Which orbitals give the best lower bound from a few operators: one C–N σ bond and one C–S π bond of thioformamide with its H4–N–C–S dihedral at 120°

Thioformamide (CH₃NS, SMILES NC=S), turned about its N–C bond so that the dihedral H4–N–C–S is 120° (from 0°). Bond lengths in Å: N–C 1.34; C–S 1.63. We keep 4 electrons in 4 localized RHF/def2-SVP orbitals, and freeze the other 28. Filled in the mean field: 1 = σ(N–C), 2 = π(C–S). Empty: 3 = π*(C–S), 4 = σ*(N–C).

Let a_p and b_p remove an up and a down electron from orbital p, and E_pq = a_p†a_q + b_p†b_q. Then H = Σ h_pq E_pq + ½ Σ (pq|rs) (E_pq E_rs − δ_qr E_ps) is defined by these rounded integrals, with h_pq = h_qp and (pq|rs) = (qp|rs) = (rs|pq). Any others are set to zero. That can drop small repulsion integrals, apart from their mean field, which we add to h. With that and the rounding, this H is only a model of the active space. Energies are in millihartree.
h11 = −2430, h22 = −1426, h33 = −1366, h44 = −1167, h12 = 5, h14 = 42, h23 = −212, h24 = −6, h34 = −2
(11|11) = 813, (11|22) = 317, (11|33) = 433, (11|44) = 715, (22|22) = 408, (22|33) = 390, (22|44) = 331, (33|33) = 456, (33|44) = 451, (44|44) = 693
(12|12) = 8, (13|13) = 19, (14|14) = 164, (23|23) = 108, (24|24) = 9, (34|34) = 30
(11|14) = 48, (11|23) = 117, (11|24) = 3, (22|14) = −49, (22|23) = −10, (33|14) = −67, (33|23) = 69, (44|14) = 22, (44|23) = 120, (44|24) = 2
(12|13) = 11, (12|24) = −8, (12|34) = −14, (13|24) = −12, (13|34) = −19, (14|23) = −32, (24|34) = 15

E₀ is the lowest energy of this finite-basis H for 4 electrons with total spin 0. ⟨H⟩ is linear in the moments γ_pq = ⟨E_pq⟩ and Γ(pq|rs) = ⟨E_pq E_rs⟩ − δ_qr γ_ps, the spin-free one- and two-electron reduced density matrices (RDMs). As H is real, we can take the state to be real, with γ_pq = γ_qp and Γ(pq|rs) = Γ(rs|pq) = Γ(qp|sr). Minimizing ⟨H⟩ over all values of the moments that meet a chosen set of necessary conditions is a semidefinite program, and gives a lower bound (the variational 2-RDM method, or bootstrap).

Our operators are the excitations E_pq, the triplet excitations M_pq = √6 b_p†a_q, the singlet pairs S_pq = b_q a_p + b_p a_q, the triplet pairs T_pq = √6 a_q a_p, the hole pairs S† and T†, and c_p = √2 a_p and c†. The square roots only clear fractions. Averaging a state over all directions of its spin leaves γ and Γ unchanged, so we always do so, for trial states too. Then γ and Γ determine the averages of our operators' products. Normal ordering gives
⟨S_pq†S_rs⟩ = Γ(pr|qs) + Γ(ps|qr)
For holes, add 2δ_pq w_rs + 2δ_rs w_pq − δ_ps w_rq − δ_rq w_ps to each Γ(pq|rs), where w = δ − γ.

The N-representability conditions that we impose are:
- Sum rules, two for the number of electrons and one for the total spin: Σ γ_pp = 4, Σ_r Γ(pq|rr) = 3γ_pq and Σ_r Γ(pr|rq) = 0.
- Box bounds: 0 ≤ γ_pp ≤ 2, 0 ≤ Γ(pp|qq) ≤ 4, and any other γ is within ±1 and Γ within ±2.
- ⟨A†A⟩ ≥ 0 for each single operator A above.
- The square O†O has ⟨O†O⟩ ≥ 0 for every real combination O of the operators in a chosen basis, so that their moment matrix ⟨A†B⟩ is positive semidefinite. It has a block for each type of operator, and the constant 1 counts as type E. Complete blocks give the P (S, T), Q (S†, T†) and G (E, M) conditions.

This H is small enough to diagonalize, so we do that first. To make a trial state, we take the main kets of the exact lowest state, and optimize and round their amplitudes. This trial state, which we don't normalize, gives an upper bound. In its kets, pq creates the singlet pair a_p†b_q† + a_q†b_p†, and pp creates a_p†b_p†.
ψ = 200|11 22⟩ − 36|11 33⟩ − 13|22 44⟩ + 7|11 23⟩ − 3|12 34⟩ + 2|33 44⟩
Its energy is U ≈ −5270.598, and its correlation energy, counted from its first ket, is 32. The orbitals hold 1.99, 1.93, 0.07 and 0.01 electrons. By the gap we mean U minus the lower bound, and by a gain or loss a rise or fall of the lower bound. We also solve with complete blocks beforehand, and use that bound and E₀ to judge our progress and decide when to stop.

We start with an empty basis. The bound is then −8293.

A complete block is the same condition in any orbitals, but a few operators are not, and nor are the box bounds. We add up to 24 operators in these orbitals, and then start again in atom-centred orbitals that span the same space. To set that budget, we made a first run in each set of orbitals, not shown here. Each could go past 16 operators while its gap was still large, but had to stop once it had 28 or more. They added 24 and 28 respectively. We took the smallest number, but at least 16. At each step we look for single operators or small groups that would rule out the current minimizer, and shortlist them, mainly by cheap estimates that use ψ. We try each candidate by solving again, and keep the one that raises the bound most per operator. Those that we show or work through are picked afterwards: the winner, and a sample that favours large gains and violations. Choices are made before rounding, and ties or very near ties are broken arbitrarily. Gains, losses and computed bounds follow from the rounded gaps, so a very small gain or loss shows as zero. Moments, matrix entries, weights and other diagnostics are each rounded from unrounded values, so they can disagree in the last digits, or show as zero when small. Numbers are computed in floating point unless they are called proved. Proved bounds are rounded outwards, and the windows between them come from the printed numbers, as do percentages. By the minimizer we mean the optimal moments, taken near their analytic centre if they aren't unique.

In tables, O combines the new operators, and perhaps some already in the basis, so that its square has a negative average at the minimizer.

Steps 1 to 8, showing only what we keep:
step | gap | add | O | ⟨O†O⟩ | in ψ | gain
1 | 3022 | S12, S13, S24, S34 | S13 − S24 − S34 + 0.9 S12 | −44 | 1.6 | 1397
2 | 1625 | S11, S23, S33, S44 | S23 + S33 + S44 + 0.8 S11 | −41 | 2.2 | 664
3 | 961 | S22 | S22 − S24 + S44 | −12 | 3.9 | 346
4 | 615 | S14 | S14 − 0.7 S23 − 0.7 S33 | −11 | <0.1 | 322
5 | 292.5 | E14, E23, E32 | E14 − 0.8 E23 − 0.5 E32 | −4.8 | 0.24 | 142.1
6 | 150.4 | E33 | E14 − 0.9 E33 | −3.3 | 0.11 | 27.5
7 | 122.9 | S22†, S23† | S22† − S23† | −1.2 | 0.08 | 52.4
8 | 70.5 | E12 | E12 − E14 | −4.0 | 0.02 | 11.9

The dual solution is a certificate: it writes ⟨H⟩ as the bound plus nonnegative terms, such as weighted squares. A term's slack is its value in ψ, so the slacks add up to the gap and show where the bound, or ψ, falls short. In a tight certificate, an operator's square can therefore have a large weight only if the operator nearly annihilates ψ. A certificate's split into squares isn't unique, so squares that we quote in different places can come from different splits.

Step 9. The gap is 58.6. We try 26 candidates, and show 6.
Slack in each block or other part of the certificate, leaving out any that rounds to zero: box bounds 14, single operators 2, E 4, S 37, S† 2.
add | O | ⟨O†O⟩ | in ψ | gain
E22 | E12 + 0.2 E22 | −0.12 | 0.16 | 1.3
E24 | E14 − E24 | −3.0 | 0.01 | 8.9
E34 | E12 − E34 | −3.9 | 0.02 | 8.1
E44 | E23 − E44 | −3.6 | 0.09 | 9.7
S12† | S12† − 0.9 S22† | −0.82 | 0.10 | 0.3
T14, T23 | T14 − T23 | −7.9 | <0.01 | 8.0
We keep E44, which counts the electrons in σ*(N–C).

Step 10. The gap is 48.9. We try 25 candidates, and show 9.
add | O | ⟨O†O⟩ | in ψ | gain
E21, E34, E43 | E21 − E43 − 0.04 E34 | −3.8 | 0.13 | 12.8
E24 | E24 − 0.9 E12 | −0.17 | 0.009 | 3.0
E34 | E12 − E34 | −3.9 | 0.02 | 8.0
M12, M21 | M12 − M21 | −11 | 0.2 | 4.5
M13, M24 | M13 + M24 | −4.0 | <0.01 | 8.0
S11† | S11† + S22† | −7.5 | 0.14 | 6.8
S12† | S12† − S22† | −4.1 | 0.13 | 0.1
T14, T23 | T14 − T23 | −7.9 | <0.01 | 8.0
T14†, T23† | T14† − T23† | −7.9 | <0.01 | 8.0
We keep E34, which moves an electron from σ*(N–C) to π*(C–S). Since E34 takes an electron from the nearly empty σ*(N–C), it nearly annihilates ψ, and its square averages to only 0.010 there. The new certificate has E34 in the square of E12 + 0.55 E33 − 0.4 E34 + 0.31 E44 + …, with weight 5.0, and its cross terms with E34 supply −2.2 of the coefficient −4 of γ34 in ⟨H⟩.

Step 11. The gap is 40.9. We try 26 candidates, and show 8.
Terms with most slack, taking at most one from each block: the square of S44 + 0.72 S14 + 0.33 S23 + 0.27 S11 + … with weight 91 has 18; the square of E14 − 0.17 E44 − 0.12 E32 − 0.1 E23 + … with weight 170 has 4.0.
The off-diagonal moments that lower the minimizer's energy most, relative to ψ, are Γ(14|14) = −0.25 (−0.13 in ψ; coefficient 164 in ⟨H⟩, counting every term with this moment), Γ(14|22) = 0.17 (0.00 in ψ; coefficient −98 in ⟨H⟩), Γ(12|12) = −1.91 (0.00 in ψ; coefficient 8 in ⟨H⟩) and Γ(11|14) = −0.13 (0.00 in ψ; coefficient 96 in ⟨H⟩).
add | O | ⟨O†O⟩ | in ψ | gain
E11, E21, E22 | E12 + E21 + 0.6 E11 − 0.6 E22 | −8.2 | 0.13 | 28.3
E21 | E12 + E21 | −3.7 | 0.08 | 4.7
M11, M14 | M11 − M14 | −0.78 | 0.029 | 14.9
M11, M21 | M11 − M21 | −5.9 | 0.20 | 0.0
M12, M21 | M12 − M21 | −11 | 0.2 | 4.6
M21, M24 | M24 + 0.8 M21 | −0.50 | 0.13 | 7.9
S11† | S11† + S22† | −7.5 | 0.14 | 6.8
S12† | S12† − S22† | −3.8 | 0.13 | 0.0
We keep E11, E21 and E22. The sum E11 + E44 counts the electrons in σ(N–C) and σ*(N–C) together, and that number fluctuates much less than its parts: its variance is 0 in ψ, against 0.017 for E11 alone. The new certificate has E11 in the square of E23 + 0.82 E14 − 0.77 E22 + 0.73 E11 + 0.46 E44 + 0.12 E32 + …, with weight 85, and its cross terms with E11 supply 140 of the coefficient 234 of Γ(11|23) in ⟨H⟩.

Steps 12 and 13, showing only what we keep:
step | gap | add | O | ⟨O†O⟩ | in ψ | gain
12 | 12.55 | E41 | E14 − 0.1 E32 + 0.1 E41 | −0.020 | 0.017 | 5.90
13 | 6.65 | E13 | E13 + 0.7 E21 | −0.11 | 0.033 | 1.55

With 24 operators added, the bound is −5275.70 and the gap is 5.10.

The sum-of-squares certificate for the conditions that we chose, rounded to rational numbers and verified in exact arithmetic, proves E₀ ≥ −5275.70. These are some of its main squares:
weight | operator | slack
327 | E14 − 0.17 E33 + 0.16 E11 − 0.16 E22 + … | 0.4
324 | S44 + 0.08 S11 + … | 0.5
135 | E23 − 0.5 E22 + 0.46 E11 − 0.41 E33 + … | 0.1
The sum E22 + E33 counts the electrons in π(C–S) and π*(C–S) together, and that number fluctuates much less than its parts: its variance is 0 in ψ, against 0.12 for E33 alone.
To see why S44 and S11 go together, note that S44|22 44⟩ = S11|11 22⟩. These kets have amplitudes −13 and 200 in ψ, so they cancel in S44 + 0.065 S11. Its square averages to 0.00005 in ψ, against 0.017 for S44 alone.
The sum E22 + E33 counts the electrons in π(C–S) and π*(C–S) together, and that number fluctuates much less than its parts: its variance is 0 in ψ, against 0.12 for E22 alone.

With the trial state, we have proved −5275.70 ≤ E₀ ≤ −5270.59, a window of 5.11, or 16% of ψ's correlation energy. Our earlier diagonalization gave E₀ ≈ −5270.94, so the lower bound is off by 4.76 and the upper by 0.35.

Now take atom-centred orbitals. In terms of the first set of orbitals χ, they are:
1 = sp(N→C) ≈ 0.75χ1 + 0.66χ4
2 = sp(C→N) ≈ 0.66χ1 − 0.75χ4
3 = p(C) ≈ 0.59χ2 + 0.81χ3
4 = p(S) ≈ 0.81χ2 − 0.59χ3
The integrals are rounded afresh, so E₀ may change a little:
h11 = −1836, h22 = −1762, h33 = −1590, h44 = −1203, h12 = −631, h13 = 3, h14 = 1, h23 = 4, h24 = 5, h34 = −92
(11|11) = 975, (11|22) = 569, (11|33) = 422, (11|44) = 227, (22|22) = 822, (22|33) = 605, (22|44) = 277, (33|33) = 598, (33|44) = 288, (44|44) = 471
(12|12) = 18, (13|13) = 4, (14|14) = 2, (23|23) = 59, (34|34) = 6
(11|12) = 20, (11|34) = −22, (22|12) = 31, (22|34) = −19, (33|12) = 2, (33|34) = −10, (44|12) = −3, (44|34) = 4
(13|14) = −2, (13|23) = −2, (14|23) = 3, (23|24) = −5

As before, we first diagonalize H, solve with complete blocks, and make a trial state:
ψ = 100|11 34⟩ + 99|12 34⟩ + 95|12 44⟩ + 91|11 44⟩ + 75|22 44⟩ + 72|22 34⟩ + 49|11 33⟩ + 45|12 33⟩ + 31|22 33⟩ + 4|14 23⟩
Its energy is U ≈ −5274.002, and its correlation energy, counted from the determinant of its most occupied natural orbitals, is 33. The orbitals hold 1.13, 0.87, 0.77 and 1.23 electrons.

With the same starting basis, the bound is −6138.

Step 1. The gap is 864. We try 22 candidates, and show 6.
Terms with most slack: 59(2 + Γ(23|23)) has 118; 28(2 + Γ(34|44)) has 73; the square of S11† with weight 105 has 66.
Off the diagonal, the energy is lowered most by Γ(12|22) = −2 (0.42 in ψ; coefficient 62 in ⟨H⟩), Γ(23|23) = −2 (0.00 in ψ; coefficient 59 in ⟨H⟩) and Γ(22|34) = 2 (0.79 in ψ; coefficient −38 in ⟨H⟩).
add | O | ⟨O†O⟩ | in ψ | gain
M21, M22, M34 | M21 − 0.9 M22 − 0.8 M34 | −29 | 1.2 | 78
M34, M44 | M34 − 0.8 M44 | −7.7 | 5.9 | 40
S12, S22 | S22 + 0.8 S12 | −5.1 | 2.7 | 42
S22, S33 | S22 + S33 | −8.0 | 0.91 | 117
S22†, S33† | S22† + S33† | −8.0 | 2.3 | 117
S34†, S44† | S44† + 0.8 S34† | −8.3 | 0.14 | 83
We keep S22 and S33. The new certificate has S22 in the square of S22 + S33, with weight 15, and its cross terms with S22 supply all of the coefficient 59 of Γ(23|23) in ⟨H⟩.

Step 2. The gap is 747. We try 22 candidates, and show 10.
add | O | ⟨O†O⟩ | in ψ | gain
E12, E21, E33 | E12 + E21 − 0.9 E33 | −7.6 | 2.0 | 69
E12, E21, E44 | E12 + E21 − E44 | −9.0 | 0.95 | 83
M43, M44 | M43 − M44 | −12 | 0.5 | 56
S11 | S11 + 0.8 S22 | −5.1 | 2.9 | 44
S11, S34 | S11 − S34 + 0.9 S22 | −21 | 4.4 | 91
S11, S44 | S11 + S44 + 0.9 S33 | −21 | 3.6 | 59
S12 | S12 + 0.8 S22 | −5.1 | 2.9 | 39
S13 | S33 + 0.8 S13 + 0.8 S22 | −1.1 | 1.0 | 0
S24 | S22 + 0.8 S24 + 0.8 S33 | −1.1 | 1.2 | 0
S34†, S44† | S34† + S44† | −12 | 0.4 | 84
We keep S11 and S34. Note that S33|12 33⟩ = S34|12 34⟩. These kets have amplitudes 45 and 99 in ψ, so they cancel in S33 − 0.45 S34. Its square averages to 0.0008 in ψ, against 0.28 for S33 alone. The new certificate has S34 in the square of S33 − 0.71 S34 + 0.36 S22 + 0.14 S11, with weight 10, and its cross terms with S34 supply all of the coefficient −10 of Γ(23|24) in ⟨H⟩.

Step 3. The gap is 656. We try 22 candidates.
As a check, we then solve for each operator not yet in block S, with these gains: S12 → 62; S13 → 0; S14 → 0; S23 → 0; S24 → 0; S44 → 57.
The best of these is also the best of our candidates. We keep S12, which takes a singlet pair from sp(N→C) and sp(C→N). The new certificate has S12 in the square of S12 + 0.98 S22 + 0.61 S11 + 0.2 S34 + …, with weight 15, and its cross terms with S12 supply 58 of the coefficient 62 of Γ(12|22) in ⟨H⟩.

Step 4. The gap is 594. We try 22 candidates, and show 8.
Terms with most slack: the square of S11 + 0.55 S22 + 0.47 S12 + 0.15 S33 + … with weight 39 has 155; 50(2 − Γ(22|34)) has 61.
(a) The minimizer has Γ(11|12) = −0.05 (0.56 in ψ; coefficient 40 in ⟨H⟩), Γ(11|11) = 0.01 (0.57 in ψ), γ11 = 1.00, γ12 = 1, γ22 = 1.00, Γ(11|22) = 0.54 and Γ(12|21) = 0.54. For O = S11† + 0.8 S12†,
⟨O†O⟩ = [4 − 4γ11 + 2Γ(11|11)] + 0.64[2 − γ11 − γ22 + Γ(11|22) + Γ(12|21)] + 1.6[2Γ(11|12) − 2γ12] = 0.02 + 0.69 − 3.36 = −2.65, against less than 0.01 in ψ.
Adding S11† and S12† would constrain γ12, whose box-bound term has slack 23. They gain 122.
(b) The minimizer has Γ(34|44) = −1.28 (0.61 in ψ; coefficient 8 in ⟨H⟩), γ33 = 1, γ34 = 1, γ44 = 1, Γ(33|44) = 0.54, Γ(34|43) = 0.54 and Γ(44|44) = 0. For O = S44† + 0.9 S34†,
⟨O†O⟩ = [4 − 4γ44 + 2Γ(44|44)] + 0.81[2 − γ33 − γ44 + Γ(33|44) + Γ(34|43)] + 1.8[2Γ(34|44) − 2γ34] = 0.00 + 0.87 − 8.21 = −7.34, against 0.24 in ψ.
Adding S34† and S44† would constrain γ34, whose box-bound term has slack 14. They gain 88.
Gains from other candidates: E11 and E43 → 40; M21 and M22 → 48; M21, M22 and M34 → 72; S24 → 0; S44 → 51; S33†, S34† and S44† → 145.
We keep S11† and S12†. The operator S12† + 1.1 S11† puts an electron into the bonding combination of sp(C→N) and sp(N→C), φ2 + 1.1φ1 (where φ_p is orbital p), which already holds 1.99 electrons. So its square averages to only 0.034 in ψ, against 1.1 for S12† alone. The new certificate has S12† in the square of S11† + 0.62 S12†, with weight 97, and its cross terms with S12† supply −242 of the coefficient −1262 of γ12 in ⟨H⟩.

Step 5. The gap is 472. We try 23 candidates, and show 10.
(a) The minimizer has Γ(34|34) = −2 (0.29 in ψ; coefficient 6 in ⟨H⟩), Γ(33|33) = 0.15 and Γ(44|44) = 0. For O = S33 + S44,
⟨O†O⟩ = 2Γ(33|33) + 2Γ(44|44) + 4Γ(34|34) = 0.30 + 0.00 − 8.00 = −7.70, against 2.6 in ψ.
Adding S44 would constrain Γ(34|34) and Γ(14|14), whose box-bound terms have slack 14 + 4 = 18. It gains 54.
(b) The minimizer has Γ(11|14) = −0.56 (0.00 in ψ; coefficient 0 in ⟨H⟩), Γ(11|44) = 0.11 (1.37 in ψ), Γ(11|11) = 0.31 and Γ(14|41) = −0.11. For O = S14 + 0.8 S11,
⟨O†O⟩ = [Γ(11|44) + Γ(14|41)] + 1.28Γ(11|11) + 3.2Γ(11|14) = 0.00 + 0.40 − 1.79 = −1.39, against 1.4 in ψ.
Adding S14 gains 0.
(c) The minimizer has Γ(12|22) = −0.35 (0.42 in ψ; coefficient 62 in ⟨H⟩), γ11 = 1, γ12 = 1, γ22 = 1, Γ(11|22) = 0.80, Γ(12|21) = 0.80 and Γ(22|22) = 0.16. For O = S22† + 0.8 S12†,
⟨O†O⟩ = [4 − 4γ22 + 2Γ(22|22)] + 0.64[2 − γ11 − γ22 + Γ(11|22) + Γ(12|21)] + 1.6[2Γ(12|22) − 2γ12] = 0.32 + 1.02 − 4.32 = −2.98, against 0.05 in ψ.
Adding S22† would constrain γ12, whose box-bound term has slack 18. It gains 86.
Gains from other candidates: E22 and E44 → 56; M22, M43 and M44 → 95; M43 and M44 → 82; S13 → 0; S23† → 0; S33† → 3; S44† → 4.
We keep S22†, which puts a singlet pair into sp(C→N). The operator S22† + 1.1 S12† puts an electron into the bonding combination of sp(C→N) and sp(N→C), φ2 + 1.1φ1, which already holds 1.99 electrons. So its square averages to only 0.010 in ψ, against 1.1 for S22† alone. The new certificate has S22† in the square of S12† + 0.96 S11† + 0.51 S22†, with weight 85.

Steps 6 to 18, showing only what we keep:
step | gap | add | O | ⟨O†O⟩ | in ψ | gain
6 | 386 | S44 | S33 + S44 | −7.7 | 2.6 | 58
7 | 328 | M43, M44 | M43 − 0.7 M44 | −3.9 | 0.11 | 108
8 | 219.7 | M33 | M33 − 0.9 M43 + 0.6 M44 | −5.0 | 1.3 | 46.7
9 | 173.0 | S33† | S11† + 0.9 S12† + 0.9 S33† | −2.3 | 1.0 | 14.6
10 | 158.4 | T13, T14 | T14 − 0.8 T13 | −4.2 | 0.46 | 17.2
11 | 141.2 | T24 | T14 − 0.8 T24 | −4.2 | 0.21 | 11.2
12 | 130.0 | T23 | T23 − 0.5 T13 | −1.1 | 0.20 | 31.6
13 | 98.4 | T12, T34 | T12 − T34 | −8.0 | <0.01 | 36.5
14 | 61.9 | M12 | M12 − M43 | −7.1 | 1.4 | 13.4
15 | 48.5 | M34 | M33 − M34 | −0.26 | 0.008 | 4.6
16 | 43.9 | M11 | M12 − 0.6 M11 − 0.6 M33 | −1.2 | 0.69 | 7.3
17 | 36.6 | M21 | M11 + M21 + 0.9 M33 − 0.9 M34 | −1.1 | 0.01 | 4.5
18 | 32.1 | S44† | S11† − 0.9 S44† + 0.7 S12† | −0.54 | 0.23 | 3.0

With 24 operators added, the bound is −5303.07 and the gap is 29.07.

The sum-of-squares certificate for the conditions that we chose, rounded to rational numbers and verified in exact arithmetic, proves E₀ ≥ −5303.08. These are some of its main squares:
weight | operator | slack
114 | M11 + 0.74 M33 − 0.65 M12 + 0.54 M21 + … | 4.7
113 | S11 − 0.63 S12 − 0.45 S22 − 0.04 S33 + … | 0.5
97 | T23 − 0.65 T13 + … | 9.4

With the trial state, we have proved −5303.08 ≤ E₀ ≤ −5274.00, a window of 29.08, or 88% of ψ's correlation energy. Our earlier diagonalization gave E₀ ≈ −5274.18, so the lower bound is off by 28.90 and the upper by 0.18.

Each set of orbitals has its own trial state, and complete blocks would leave them gaps of 1.449 and 1.299. So to compare them, we give how far each gap is above that:
operators added, at most | localized orbitals | atom-centred orbitals
0 | 3021 | 863
5 | 1624 | 593
10 | 291.1 | 327
14 | 121.5 | 157.1
19 | 39.5 | 60.6
24 | 3.65 | 27.77